Cutting a C₂₄H₁₈ hydrocarbon with four hexagons into fragments: lower bounds in the extended Hubbard model

The molecule is C₂₄H₁₈, with the SMILES C=Cc1ccc(C=Cc2cccc3cc4ccccc4cc23)cc1. Its 24 carbons, numbered in that order, have one π orbital each, and the 27 bonds are 1–2–…–22, 23–24, 3–24, 6–23, 9–22, 13–22 and 15–20. The Hamiltonian is H = −t Σ hᵢⱼ + U Σ nᵢ↑nᵢ↓ + V Σ (nᵢ − 1)(nⱼ − 1), where hᵢⱼ = Σσ (c†ᵢσ cⱼσ + h.c.) hops along a bond. Here t = 1, U = 4 and V = 1.5 on the bonds, so energies are in units of t.

We bound E₀, the lowest energy of this finite lattice model with 24 π electrons, using interacting pieces of at most six atoms.

Bounds are rounded outwards (lower ones down, upper ones up). Gaps and percentages come from the printed numbers.

From above, the best determinant found, which breaks spin symmetry with |n↑ − n↓| up to 0.69, gives −17.183 and a matrix-product state of bond dimension 300 gives E₀ ≤ −19.839, with a hopping energy of −29.6. For a lower bound, put xᵢ = nᵢ − 1 and qᵢ = xᵢ²/2. Since Σxᵢ = 0, the on-site terms equal 4Σqᵢ. If H is cut into pieces, E₀ is at least the sum of their lowest eigenvalues, each taken over all electron numbers N and spins S (Anderson's bound).

Start with the bonds. Each term is shared equally among those of the 27 pieces that contain it. Like pieces share a row.

piece | how many | N, S | energy ≥
−h₁₂ + 4q₁ + 2q₂ + (3/2)x₁x₂ | 1 | 2, 0 | −1.3861
−h₂₃ + 2q₂ + (4/3)q₃ + (3/2)x₂x₃ | 15 | 2, 0 | −1.9185
−h₄₅ + 2(q₄ + q₅) + (3/2)x₄x₅ | 8 | 2, 0 | −1.7656
−h₉,₂₂ + (4/3)(q₉ + q₂₂) + (3/2)x₉x₂₂ | 3 | 2, 0 | −2.0851

So E₀ ≥ −1.3861 − 15×1.9185 − 8×1.7656 − 3×2.0851 = −50.5437. The pieces' ground states disagree: ⟨q₂⟩ is 0.162 in {1, 2} but 0.240 in {2, 3} (the symmetry-averaged trial state has 0.144). Moving a little of a term to the piece where it contributes the higher energy raises the sum.

The next table tunes the shares, then adds a free-electron piece that spans the whole graph (its minimum is −Σ|one-electron levels|), and then lets overlapping pieces trade terms Sᵢ·Sⱼ, xᵢxⱼ and longer hops that cancel in the sum. A piece that lies inside a larger one is dropped. A linking piece is a bond that those rings miss, with its neighbours if that makes at most six.

pieces | how many | atoms in each | equal | tuned | free piece | trades | gap/hopping energy | seconds
bonds | 27 | 2 | −50.55 | −50.39 | −31.35 | −31.35 | 39% | 4.5
stars (an atom and its neighbours) | 23 | 3–4 | −27.83 | −23.80 | −23.77 | −23.69 | 13% | 6.7
connected triples | 37 | 3 | −31.24 | −27.38 | −25.47 | −25.29 | 18% | 9.3
hexagons with linking pieces | 8 | 4–6 | −25.76 | −23.83 | −23.22 | −22.77 | 9.9% | 19
connected sets of four | 57 | 4 | −31.13 | −23.56 | −23.54 | −22.51 | 9.0% | 67
bonds with all their neighbours | 26 | 4–6 | −27.89 | −23.08 | −23.07 | −21.73 | 6.4% | 51

For the bonds with all their neighbours, the three steps remove 60%, 0.1% and 17% of the equal shares' gap. The connected sets of four end above the hexagons with linking pieces, although the latter have up to six atoms.

Here is a whole certificate on the hexagons with linking pieces, with the shares from the column “free piece” rounded. One piece is left with no terms. A piece's slack is its mean in the trial state less its bound.

piece | copies | N, S | energy ≥ | slack
−(h₁₂ + h₂₃) − 0.3(h₃₄ + h₃,₂₄) + 4(q₁ + q₂) + 2.6q₃ + 0.2(q₄ + q₂₄) + 1.5(x₁x₂ + x₂x₃) + 0.6(x₃x₄ + x₃x₂₄) | 1 | 4, 0 or 6, 0 | −2.145 | 0.165
−0.7(h₃₄ + h₃,₂₄) − (h₄₅ + h₂₃,₂₄) − 0.5(h₅₆ + h₆,₂₃) + 1.4q₃ + 3.8(q₄ + q₂₄) + 3.7(q₅ + q₂₃) + 0.6q₆ + 0.9(x₃x₄ + x₃x₂₄) + 1.5(x₄x₅ + x₂₃x₂₄) + 0.8(x₅x₆ + x₆x₂₃) | 1 | 6, 0 | −3.721 | 0.318
−0.5(h₅₆ + h₆,₂₃) − 0.9h₆₇ − 0.4h₇₈ + 0.3(q₅ + q₂₃) + 3.4q₆ + 3.8q₇ + 1.1q₈ + 0.7(x₅x₆ + x₆x₂₃) + 1.5x₆x₇ + 1.1x₇x₈ | 1 | 5, 1/2 | −1.787 | 0.316
−0.4(h₇₈ + h₉,₁₀) − 0.8h₈₉ − 0.5h₉,₂₂ + 0.2q₇ + 2.9q₈ + 4.1q₉ + 0.3q₁₀ + 1.3q₂₂ + 0.4x₇x₈ + 1.5x₈x₉ + 0.9x₉x₁₀ + 1.6x₉x₂₂ | 1 | 4, 0 or 6, 0 | −1.653 | 0.451
−0.4h₉,₁₀ − (h₁₀,₁₁ + h₁₁,₁₂) − 0.5h₁₂,₁₃ − 0.1h₁₃,₂₂ − 0.1q₉ + 3.7q₁₀ + 4(q₁₁ + q₁₂) + 2.1q₁₃ + 0.2q₂₂ + 0.6x₉x₁₀ − 0.1x₉x₂₂ + 1.5(x₁₀x₁₁ + x₁₁x₁₂ + x₁₂x₁₃) + 0.7x₁₃x₂₂ | 1 | 6, 0 | −2.332 | 0.307
−0.4(h₁₃,₁₄ + h₁₄,₁₅ + h₂₀,₂₁) − 0.3h₁₃,₂₂ − 0.2h₁₅,₂₀ − 0.5h₂₁,₂₂ + 1.9q₁₃ + 4(q₁₄ + q₂₁) + 1.7q₁₅ + 1.8q₂₀ + 2.5q₂₂ + 1.5(x₁₃x₁₄ + x₁₄x₁₅ + x₂₀x₂₁ + x₂₁x₂₂) + 0.8x₁₃x₂₂ + 0.3x₁₅x₂₀ | 1 | 6, 0 | −1.405 | 0.722
−0.5(h₁₅,₁₆ + h₁₉,₂₀) − 0.1h₁₅,₂₀ − (h₁₆,₁₇ + h₁₇,₁₈) − 0.9h₁₈,₁₉ + 2.3q₁₅ + 4(q₁₆ + q₁₇ + q₁₈ + q₁₉) + 2.2q₂₀ + 1.5(x₁₅x₁₆ + x₁₆x₁₇ + x₁₇x₁₈ + x₁₈x₁₉ + x₁₉x₂₀) + 1.2x₁₅x₂₀ | 1 | 6, 0 | −2.994 | 0.448
−0.1(h₆₇ + h₁₈,₁₉) − 0.2(h₇₈ + h₈₉ + h₉,₁₀) − 0.5(h₉,₂₂ + h₁₂,₁₃ + h₁₅,₁₆ + h₁₉,₂₀ + h₂₁,₂₂) − 0.6(h₁₃,₁₄ + h₁₃,₂₂ + h₁₄,₁₅ + h₂₀,₂₁) − 0.7h₁₅,₂₀ | 1 | free | −7.285 | 0.755

So E₀ ≥ −2.145 − 3.721 − 1.787 − 1.653 − 2.332 − 1.405 − 2.994 − 7.285 = −23.322. The slacks add up to 3.482, which is this certificate's gap up to rounding, and 22% of that lies in the free piece. The best entry in the table of all the cuts gives −21.73 ≤ E₀ ≤ −19.839.